Rabi model: bounds on ⟨σz⟩

A doublet (σz = ±1, σ₊ = σ₋† = |↑⟩⟨↓|) couples to an untruncated oscillator a. In units of a's quantum,
H = a†a + 0.25σz + 1.5(a + a†)(σ₊ + σ₋).
Enclose ⟨σz⟩ in the lowest of the states that H connects to |0,↓⟩ (no quanta).

Bounds are rounded outwards (lower ones down, upper ones up), and pivots are rounded down. Widths come from the printed numbers.

aσ₊ annihilates |0,↓⟩, and a†σ₊ and a†σ₋ alternately generate |0,↓⟩, |1,↑⟩, |2,↓⟩, |3,↑⟩, |4,↓⟩, …. In this chain d(n) = ⟨n|H|n⟩ and β(n) = ⟨n−1|H|n⟩², counting sites from 0.
|2j,↓⟩: d(2j) = 2j − 0.25, β(2j) = 2.25(2j).
|2j+1,↑⟩: d(2j+1) = (2j+1) + 0.25 = 2j + 1.25, β(2j+1) = 2.25(2j+1).
Thus d = −0.25, 1.25, 1.75, 3.25, 3.75, 5.25, 5.75, 7.25, … and β = 0, 2.25, 4.5, 6.75, 9, 11.25, 13.5, 15.75, ….

The lowest state is a trial state for H + εσz, whose lowest level therefore obeys E(ε) ≤ E(0) + ε⟨σz⟩. So E(0) is needed from above, and E(±ε) from below. The state ψ = (132, −177, 200, −164, 128, −83, 52, −29, 15, −7, 3) has Σψ² = 142750 and Σdψ² = −4356 + 39161.25 + 70000 + 87412 + 61440 + 36167.25 + 15548 + 6097.25 + 1743.75 + 453.25 + 87.75 = 313754.5, and the links subtract 2(23364√2.25 + 35400√4.5 + 32800√6.75 + 20992√9 + 10624√11.25 + 4316√13.5 + 1508√15.75 + 435√18 + 105√20.25 + 21√22.5) ≥ 636455, so ⟨H⟩ ≤ (313754.5 − 636455)/142750 ≤ −2.2605. Its own value of σz, (−17424 + 31329 − 40000 + 26896 − 16384 + 6889 − 2704 + 841 − 225 + 49 − 9)/142750 ≈ −0.0753, is no bound.

For ε = 0.05, d(2j) = 2j − 0.3 and d(2j+1) = 2j + 1.3. For any weight q > 0, a link can lower the energy by at most qψ(n)² + (β/q)ψ(n−1)², by a completed square. So H ≥ diag R, with R(n) = d(n) − q(n) − β(n+1)/q(n+1) and q(0) = 0. The weights q(2j) = 0.9(2j) and q(2j+1) = 0.9(2j+1) give
R(2j) = 2j − 0.3 − 0.9(2j) − 2.5 = 0.2j − 2.8,
R(2j+1) = 2j + 1.3 − 0.9(2j+1) − 2.5 = 0.2j − 2.1.
Beyond site 10, R(n) ≥ R(12) = −1.6 ≥ x = −2.265, so there the pivots of H − x, eliminated inwards by p(n) = d(n) − x − β(n+1)/p(n+1), are at least q(n). From q(11) = 9.9, rounding down:
p(10): 11.965 − 24.75/9.9 → 9.465
p(9): 11.565 − 22.5/9.465 → 9.1878
p(8): 9.965 − 20.25/9.1878 → 7.7609
p(7): 9.565 − 18/7.7609 → 7.2456
p(6): 7.965 − 15.75/7.2456 → 5.7912
p(5): 7.565 − 13.5/5.7912 → 5.2338
p(4): 5.965 − 11.25/5.2338 → 3.8155
p(3): 5.565 − 9/3.8155 → 3.2062
p(2): 3.965 − 6.75/3.2062 → 1.8597
p(1): 3.565 − 4.5/1.8597 → 1.1452
p(0): 1.965 − 2.25/1.1452 → 0.0002
All are positive, so E(0.05) ≥ −2.265.

For ε = −0.05, d(2j) = 2j − 0.2 and d(2j+1) = 2j + 1.2. The same q gives R(2j) = 0.2j − 2.7 and R(2j+1) = 0.2j − 2.2. Beyond site 10, R(n) ≥ R(12) = −1.5 ≥ x = −2.2575, and from q(11) = 9.9:
p(10): 12.0575 − 24.75/9.9 → 9.5575
p(9): 11.4575 − 22.5/9.5575 → 9.1033
p(8): 10.0575 − 20.25/9.1033 → 7.833
p(7): 9.4575 − 18/7.833 → 7.1595
p(6): 8.0575 − 15.75/7.1595 → 5.8576
p(5): 7.4575 − 13.5/5.8576 → 5.1528
p(4): 6.0575 − 11.25/5.1528 → 3.8742
p(3): 5.4575 − 9/3.8742 → 3.1344
p(2): 4.0575 − 6.75/3.1344 → 1.9039
p(1): 3.4575 − 4.5/1.9039 → 1.0939
p(0): 2.0575 − 2.25/1.0939 → 0.0006
So E(−0.05) ≥ −2.2575.

Hence ⟨σz⟩ ≥ (−2.265 + 2.2605)/0.05 = −0.09 and ⟨σz⟩ ≤ (−2.2605 + 2.2575)/0.05 = −0.06. With more digits in the energies:
last site kept | ε | lower | upper | width/range of σz
5 | ±0.1 | −0.84 | 0.72 | 0.78
5 | ±0.01 | −7.7 | 7.6 | 7.7
5 | ±0.001 | −76 | 76 | 76
10 | ±0.1 | −0.091 | −0.060 | 0.016
10 | ±0.01 | −0.096 | −0.055 | 0.021
10 | ±0.001 | −0.27 | 0.12 | 0.20
17 | ±0.1 | −0.089 | −0.062 | 0.014
17 | ±0.01 | −0.0769 | −0.0742 | 0.0014
17 | ±0.001 | −0.07571 | −0.07544 | 1.4e-4

The curvature −E″(0) ≈ 0.26 adds about 0.26|ε| to the width at small ε, while errors in the energies are divided by |ε|. From the row with last site 17 and ε = ±0.001, −0.07571 ≤ ⟨σz⟩ ≤ −0.07544.